Closed-form bounds for a 16-site piece of the square lattice in the Hubbard model

The sites, with one orbital each, lie on a square grid:

 1   2
     3   4
 5   6   7   8   9
10  11  12  13  14
        15  16

The 21 nearest-neighbour bonds are 1–2–3–4, 5–6–7–8–9, 10–11–12–13–14, 15–16, 3–6, 4–7, 5–10, 6–11, 7–12, 8–13, 9–14, 12–15 and 13–16. The Hamiltonian is H = −t Σ hᵢⱼ + U Σ nᵢ↑nᵢ↓, where hᵢⱼ = Σσ (c†ᵢσ cⱼσ + h.c.) hops along a bond. Here t = 1 and U = 2, so energies are in units of t.

We bracket E₀, the lowest energy of this finite lattice model with 16 electrons, from the bond graph and its spectrum. Working figures are rounded, while bounds come from interval arithmetic.

Bounds are rounded outwards (lower ones down, upper ones up), and working figures to the nearest. Gaps and percentages come from the printed bounds, and a percentage after “at least” is rounded down.

The graph is bipartite, with the eight sites 1, 3, 5, 7, 9, 11, 13 and 15 on one sublattice and eight on the other, so by Lieb's theorem the ground state has spin 0. Its adjacency matrix A has two zero eigenvalues, and the others are ±x, where y = x² solves y⁷ − 21y⁶ + 157y⁵ − 536y⁴ + 881y³ − 651y² + 165y − 9 = 0. So x = 3.054, 2.263, 1.689, 1.387, 1.167, 0.583 and 0.272. Dropping the repulsion gives E₀ ≥ −2Σx ≥ −20.831.

At half filling the repulsion equals Σ(nᵢ − 1)². Shared equally among each site's bonds, it leaves 21 dimers, whose lowest states are singlets at w/2 − √(w²/4 + 4), with w the mean of 2/degree over the two ends.

degrees | bonds | w | energy ≥
1 and 2 | 1 | 3/2 | −1.3861
2 and 2 | 3 | 1 | −1.5616
2 and 3 | 4 | 5/6 | −1.6263
2 and 4 | 5 | 3/4 | −1.6599
3 and 4 | 5 | 7/12 | −1.7295
4 and 4 | 3 | 1/2 | −1.7656

These add up to −34.8199, worse than dropping the repulsion. Give each site all of its repulsion and half of each hop. Its d neighbours act as one orbital with hopping √d/2, so that star's lowest energy is 0.5 − √(0.25 + d). With one of degree 1, eight of degree 2, three of degree 3 and four of degree 4, E₀ ≥ −0.6181 − 8×1.0000 − 3×1.3028 − 4×1.5616 = −18.7729.

Langer and Mattis's bound splits H − 8 by spin, into two copies of Tσ + 0.5Σsᵢ(nᵢσ − ½), where Tσ is one spin's hopping and sᵢ = 2nᵢ,−σ − 1 = ±1 is conserved. With s the diagonal matrix of those signs, each is at least −½tr√(A² + 0.25 − 0.5(As + sA)). Changing sign on one sublattice reverses only the last term, so by concavity it can be dropped:
E₀ ≥ 8 − tr√(A² + 0.25) ≈ 8 − 2(3.095 + 2.318 + 1.761 + 1.474 + 1.270 + 0.768 + 0.569) − 2×0.5 = −15.510, and the certified bound is E₀ ≥ −15.511.

For upper bounds, let the two spins fill the negative levels of −A with opposite staggered potentials ±Δ. At Δ = 0.5, with ω = √(x² + Δ²), each eigenvalue ±x contributes −x²/ω to the hopping energy and Δ/ω to the total staggered moment.

x | eigenvalues | ω | x²/ω | Δ/ω
3.054 | 2 | 3.095 | 3.014 | 0.162
2.263 | 2 | 2.318 | 2.209 | 0.216
1.689 | 2 | 1.761 | 1.620 | 0.284
1.387 | 2 | 1.474 | 1.305 | 0.339
1.167 | 2 | 1.270 | 1.072 | 0.394
0.583 | 2 | 0.768 | 0.443 | 0.651
0.272 | 2 | 0.569 | 0.130 | 0.879
0.000 | 2 | 0.500 | 0.000 | 1.000

The hopping energy is −19.586, and the moment per site is m = 0.4906. Each site's double occupancy is (1 − mᵢ²)/4, and uneven moments only lower the total, so this spin-density wave's repulsion is at most 8(1 − m²) ≈ 6.074, and E₀ ≤ −13.511. A self-consistent unrestricted determinant reaches −13.557, with |n↑ − n↓| = 0.58 (4), 0.56 (9, 10, 15), 0.55 (14), 0.53 (5), 0.52 (1), 0.48 (6, 13, 16), 0.46 (8), 0.45 (11), 0.37 (3), 0.34 (12) and 0.32 (2, 7) on the sites in brackets.

A product of singlets puts the two-electron ground state on 1–2, 3–4, 5–10, 6–11, 7–8, 9–14, 12–15 and 13–16 (1 − √5 = −1.2361 each). The other 13 bonds average to zero, so E₀ ≤ −9.888.

With the unrestricted determinant, −15.511 ≤ E₀ ≤ −13.557, a gap of 14% of that state's binding energy from separate sites. A matrix-product state of bond dimension 200 reaches −14.339, so at least 40% of that gap is on the upper side. Redoing the closed-form constructions at other U gives:

U | E₀ ≥ | ≤ spin-density wave | ≤ product of singlets | gap to the best of these
0.5 | −19.208 | −18.872 | −14.124 | 1.8%
1 | −17.811 | −16.955 | −12.492 | 5.0%
4 | −12.183 | −8.909 | −6.627 | 37%
8 | −8.280 | −4.997 | −3.777 | 66%
16 | −4.845 | −2.590 | −1.969 | 87%